The order of the levels of an exponential wall

In the continuum in three dimensions, H = −∇² + V(r) (ħ = 1, mass ½), with V(r) = 4e^r. A level's label starts with its number of radial nodes plus one. In what order do the lowest levels come, and how short a proof does each step have?

Bounds are rounded outwards (lower ones down, upper ones up), and each staircase's heights away from the curve that it bounds, sometimes with an extra margin. Gaps between levels come from the printed numbers.

At a fixed energy ε, the reduced radial function obeys w″ = Qw, with Q = ℓ(ℓ + 1)/r² + (V − ε). By Sturm's theorem its zeros count the sector's levels below ε, and raising Q can only remove zeros. So a staircase above Q can prove that one level is below ε, and a staircase below Q that the next is above. The table lists consecutive levels from a validated integration, with the running number of states, not counting spin. It then gives the uncertified kinetic energy, the gap to the next level, between the middles of their intervals and relative to the lower one's kinetic energy, a separating ε, and the fewest steps found for the two staircases, with at most 60 each and round radii.

level | E between | states | ⟨T⟩ | gap | ε | steps
1s | 12.307 and 12.308 | 1 | 3.61 | 133% | 15 | 4 + 3
1p | 17.116 and 17.117 | 4 | 5.99 | 79% | 19 | 10 + 4
2s | 21.8709 and 21.8710 | 5 | 8.64 | 0.39% | – | none found
1d | 21.9042 and 21.9043 | 10 | 8.47 | 57% | 24 | 9 + 3
1f | 26.744 and 26.745 | 17 | 11.1 | 1.2% | – | none found
2p | 26.877 and 26.878 | 20 | 11.4 | 42% | 30 | 11 + 5
1g | 31.663 and 31.664 | 29 | 13.8 | 2.1% | – | none found
2d | 31.9587 and 31.9588 | 34 | 14.2 | 0.27% | – | none found
3s | 31.9974 and 31.9975 | 35 | 14.4 | – | – | –

Three of these pairs of staircases are written out below. On a step of height ±k², let a be k times its length. Then y = w′/w becomes k(y + k tanh a)/(k + y tanh a) for +k², and k(y − k tan a)/(k + y tan a) for −k². w starts at zero, and the last step adds a zero if it's entered with y < −k. A wall is an infinitely high step, which starts w at zero or ends the count. Each row gives the radius where a step ends, its height (proved in interval arithmetic), a, the new y and the zeros so far. The proof itself uses unrounded a and y.

For 1p < 19, Q = 2/r² − 19 + 4e^r, and a staircase above Q must give at least one zero:
r | height | a | y | zeros
0.175 | wall | – | ∞ | 0
0.32 | 51.08 | 1.036 | 9.205 | 0
0.46 | 6.04 | 0.3441 | 4.472 | 0
0.61 | −3.21 | 0.2687 | 2.358 | 0
0.98 | −6.25 | 0.9250 | −0.4262 | 0
1.15 | −4.85 | 0.3744 | −1.398 | 0
1.35 | −2.47 | 0.3143 | −2.685 | 0
1.6 | 1.6 | 0.3162 | −6.561 | 0
2.15 | 15.78 | 2.185 | 4.404 | 1
∞ | wall | – | – | 1

For 2s > 19, Q = 4e^r − 19, and a staircase below Q must give at most one zero:
r | height | a | y | zeros
1.05 | −15.1 | 4.080 | 2.847 | 1
1.35 | −7.6 | 0.8270 | −0.07070 | 1
1.7 | −3.6 | 0.6641 | −1.602 | 1
∞ | 2.8 | – | k ≈ 1.673 | 1

For 1d < 24, Q = 6/r² − 24 + 4e^r, and a staircase above Q must give at least one zero:
r | height | a | y | zeros
0.34 | wall | – | ∞ | 0
0.53 | 33.53 | 1.100 | 7.233 | 0
0.69 | 4.16 | 0.3263 | 3.719 | 0
0.84 | −3.42 | 0.2774 | 2.030 | 0
1.25 | −6.19 | 1.020 | −0.8681 | 0
1.5 | −3.4 | 0.4610 | −2.328 | 0
1.75 | 0.98 | 0.2475 | −4.862 | 0
2.35 | 19.03 | 2.617 | 5.315 | 1
∞ | wall | – | – | 1

For 1f > 24, Q = 12/r² − 24 + 4e^r, and a staircase below Q must give no zeros:
r | height | a | y | zeros
0.74 | 6.29 | 1.856 | 2.634 | 0
1.7 | −2.4 | 1.487 | −0.7448 | 0
∞ | 2.04 | – | k ≈ 1.428 | 0

For 2p < 30, Q = 2/r² − 30 + 4e^r, and a staircase above Q must give at least two zeros:
r | height | a | y | zeros
0.16 | wall | – | ∞ | 0
0.295 | 52.9 | 0.9819 | 9.648 | 0
0.43 | −1.6 | 0.1708 | 4.073 | 0
0.58 | −13 | 0.5408 | 1.136 | 0
1 | −16.9 | 1.727 | −35.93 | 0
1.45 | −11.9 | 1.552 | 0.3955 | 1
1.6 | −9.4 | 0.4599 | −1.056 | 1
1.75 | −6.3 | 0.3765 | −2.456 | 1
2 | 0.1 | 0.07906 | −6.280 | 1
2.5 | 19.1 | 2.185 | 5.034 | 2
∞ | wall | – | – | 2

For 1g > 30, Q = 20/r² − 30 + 4e^r, and a staircase below Q must give no zeros:
r | height | a | y | zeros
0.8 | 10.15 | 2.549 | 3.225 | 0
1.05 | −0.43 | 0.1639 | 1.718 | 0
1.75 | −3.61 | 1.330 | −1.285 | 0
2.05 | −0.46 | 0.2035 | −2.340 | 0
∞ | 5.83 | – | k ≈ 2.415 | 0